A lower bound worked in full for FNB, (3e, 3o)

The model geometry is linear, with these bond lengths in Å: B–N 1.24; N–F 1.29. H is the Coulomb Hamiltonian of 3 electrons in the 3 natural orbitals of a ²A₁ CASSCF/def2-SVP solution, with 9 inner orbitals (5 a₁, 2 b₁, 2 b₂) kept full.

Orbitals (C2v labels; main atomic weights):
1 (a₁): σ(N–F); F 2p 62%, N 2p 29%
2 (a₁): σ on B; B 2s 55%, B 2p 44%
3 (a₁): σ*(N–F); N 2p 37%, F 2p 32%

With E_pq = Σ_σ a†_pσ a_qσ, and leaving out the constant energy of the nuclei and inner orbitals, H = Σ h_pq E_pq + ½ Σ (pq|rs)(E_pq E_rs − δ_qr E_ps). The integrals below, rounded to whole millihartrees (mEh), define this finite model, whose lower bounds say nothing about the continuum. Those not related to them by permutation symmetry are zero.
h₁₁ = −1969, h₂₂ = −914, h₃₃ = −1026, h₁₂ = 15, h₁₃ = 37, h₂₃ = −37
(11|11) = 793, (22|22) = 546, (33|33) = 877, (11|22) = 212, (11|33) = 808, (22|33) = 228
(12|12) = 2, (13|13) = 246, (23|23) = 3
(11|12) = −27, (11|13) = −74, (11|23) = 24, (12|13) = 12, (12|22) = 12, (12|23) = −1, (12|33) = −27, (13|22) = 39, (13|23) = −14, (13|33) = −49, (22|23) = −17, (23|33) = 24

Enclose its lowest doublet energy E by a trial state and a certificate short enough to check.

Energy bounds are rounded outwards (lower ones down, upper ones up), and floors on eigenvalues and the certificate's constant are rounded down. Gaps come from the printed energies.

The determinant Φ with occupations |210⟩ has E₀ = 2h₁₁ + h₂₂ + (11|11) + 2(11|22) − (12|12) = −3637. These orthogonal functions have its spin:
E₃₁²Φ/2, with coupling to Φ (13|13) = 246, lies −2h₁₁ + 2h₃₃ − (11|11) + (33|33) − 2(11|22) + 2(22|33) + (12|12) − (23|23) = 2001 above it
On Φ and these, H − E₀ has the lower triangle [0; 246, 2001]. The coefficients 1, −0.12 give E ≤ −3637 − 30.2256/1.0144 ≤ −3666.79. Full CI, which is numerically exact, gives E ≤ −3667.086, so the correlation energy E₀ − E is 30.086 mEh.

On 3 electrons, H is a sum over pairs of K = (h + h′)/2 + v, where h and h′ act on the pair's two electrons and v is their repulsion. A doublet has on average 1.5 singlet and 1.5 triplet pairs. Each costs at least K's lowest eigenvalue for its spin (the D condition). The normalized pair 11 has 2×(−1969)/2 + 793 = −1176.0, and 12 has (−1969 − 914)/2 + 212 ± 2. Here are K's blocks, as rounded lower triangles, each with a floor on its eigenvalues that was proved by exact elimination.
Singlet 11, 12, 13, 22, 23, 33: [−1176.0; −27.6, −1227.5; −78.5, 17.5, −443.5; 2.0, 27.6, −1.4, −368.0; 17.0, 56.5, −33.5, −50.2, −739.0; 246.0, −19.8, −43.1, 3.0, 7.8, −149.0] ≥ −1259.5
Triplet 12, 13, 23: [−1231.5; −6.5, −935.5; −58.5, −5.5, −745.0] ≥ −1238.7
So E ≥ −1.5×1259.5 − 1.5×1238.7 = −3747.3, a gap of 267% of the correlation energy.

Holes give the Q condition. The full shell has the Fock elements F₁₁ = −1969 + 793 + 2×212 − 2 + 2×808 − 246 = 616, F₂₂ = −914 + 546 + 2×212 − 2 + 2×228 − 3 = 507, F₃₃ = −1026 + 877 + 2×808 − 246 + 2×228 − 3 = 1674, F₁₂ = −40, F₁₃ = −7 and F₂₃ = 6, and the energy tr(h + F) = −1112. Its 3 holes have −F for h and the same repulsion, and form 1.5 singlet and 1.5 triplet pairs.
Singlet 11, 12, 13, 22, 23, 33: [177.0; −9.9, −347.5; −99.7, 33.0, −91.0; 2.0, 45.3, −1.4, 39.0; 17.0, 41.5, −21.0, −28.3, −859.5; 246.0, −19.8, −64.3, 3.0, 29.7, −797.0] ≥ −887.1
Triplet 12, 13, 23: [−351.5; 9.0, −583.0; −43.5, 7.0, −865.5] ≥ −869.4
So E ≥ −1112 − 1.5×887.1 − 1.5×869.4 ≥ −3746.8, a gap of 265%.

Subtracting squares first does better. Let γ_pq = ⟨E_pq⟩ and Γ_pq,rs = Σ_στ ⟨a†_pσ a†_qτ a_sτ a_rσ⟩ = Γ_qp,sr = Γ_rs,pq in a real state, so that ⟨H⟩ = Σ h_pq γ_pq + ½ Σ (pr|qs) Γ_pq,rs. ‖B‖² is ⟨B†B⟩ summed over any spin components, P†_pq = a†_p↑a†_q↓ + a†_q↑a†_p↓ (one term if p = q), and σ_pq = a†_p σ a_q with Pauli's matrices.
s₁ = ‖P†₁₁ + 0.12P†₃₃ − 0.03P†₁₂ + 0.01P†₂₃‖² = 1.0164 − 1.0009γ₁₁ − 0.001γ₂₂ − 0.0145γ₃₃ + 0.06γ₁₂ + 0.0006γ₁₃ − 0.0024γ₂₃ + 0.5Γ₁₁,₁₁ + 0.0009Γ₁₂,₁₂ + 0.0009Γ₁₂,₂₁ + 0.0001Γ₂₃,₂₃ + 0.0001Γ₂₃,₃₂ + 0.0072Γ₃₃,₃₃ − 0.06Γ₁₁,₁₂ + 0.02Γ₁₁,₂₃ + 0.12Γ₁₁,₃₃ − 0.0006Γ₁₂,₂₃ − 0.0006Γ₁₂,₃₂ − 0.0072Γ₁₂,₃₃ + 0.0024Γ₂₃,₃₃
s₂ = ‖σ₁₁ + 0.27σ₁₃ − 0.03σ₃₁‖² = 3.0027γ₁₁ + 0.2187γ₃₃ + 1.62γ₁₃ − 3Γ₁₁,₁₁ − 0.1476Γ₁₃,₁₃ − 0.0738Γ₁₃,₃₁ − 1.44Γ₁₁,₁₃ + 0.0486Γ₁₁,₃₃

In ⟨H⟩ − 1189.9s₁ − 123.2s₂, these coefficients change:
constant: −1.0164×1189.9 ≥ −1209.42
γ₁₁: −1969 + 1.0009×1189.9 − 3.0027×123.2 ≈ −1147.96
γ₂₂: −914 + 0.001×1189.9 ≈ −912.81
γ₃₃: −1026 + 0.0145×1189.9 − 0.2187×123.2 ≈ −1035.69
γ₁₂: 30 − 0.06×1189.9 ≈ −41.39
γ₁₃: 74 − 0.0006×1189.9 − 1.62×123.2 ≈ −126.3
γ₂₃: −74 + 0.0024×1189.9 ≈ −71.14
Γ₁₁,₁₁: 396.5 − 0.5×1189.9 + 3×123.2 = 171.15
Γ₁₂,₁₂: 212 − 0.0009×1189.9 ≈ 210.93
Γ₁₂,₂₁: 2 − 0.0009×1189.9 ≈ 0.93
Γ₁₃,₁₃: 808 + 0.1476×123.2 ≈ 826.18
Γ₁₃,₃₁: 246 + 0.0738×123.2 ≈ 255.09
Γ₂₃,₂₃: 228 − 0.0001×1189.9 ≈ 227.88
Γ₂₃,₃₂: 3 − 0.0001×1189.9 ≈ 2.88
Γ₃₃,₃₃: 438.5 − 0.0072×1189.9 ≈ 429.93
Γ₁₁,₁₂: −54 + 0.06×1189.9 ≈ 17.39
Γ₁₁,₁₃: −148 + 1.44×123.2 ≈ 29.41
Γ₁₁,₂₃: 24 − 0.02×1189.9 ≈ 0.2
Γ₁₁,₃₃: 246 − 0.12×1189.9 − 0.0486×123.2 ≈ 97.22
Γ₁₂,₂₃: −2 + 0.0006×1189.9 ≈ −1.29
Γ₁₂,₃₂: 78 + 0.0006×1189.9 ≈ 78.71
Γ₁₂,₃₃: −28 + 0.0072×1189.9 ≈ −19.43
Γ₂₃,₃₃: 48 − 0.0024×1189.9 ≈ 45.14
Sharing each, unrounded, among its equal moments gives new integrals, and a new K.
Singlet 11, 12, 13, 22, 23, 33: [−805.66; −2.34, −818.53; −23.86, 18.21, −10.55; 2.00, 2.34, −1.41, −366.81; 0.14, 7.14, −51.35, −49.19, −743.49; 97.22, −13.74, −113.95, 3.00, 6.77, −175.82] ≥ −820.41
Triplet 12, 13, 23: [−820.39; −5.79, −520.73; −8.43, −23.35, −749.25] ≥ −821.62
So E ≥ −1209.42 − 1.5×820.41 − 1.5×821.62 ≥ −3672.47, a gap of 18%, and with the short trial state −3672.47 ≤ E ≤ −3666.79.

What each square buys, with the weights optimized afresh each time:
square | E ≥ with those up to it | E ≥ with all but it
s₁ | −3743.5 | −3747.1
s₂ | −3672.4 | −3743.5

A semidefinite program over all squares of aa, a†a† and a†a (DQG) certifies −3667.088 (within 0.002 mEh).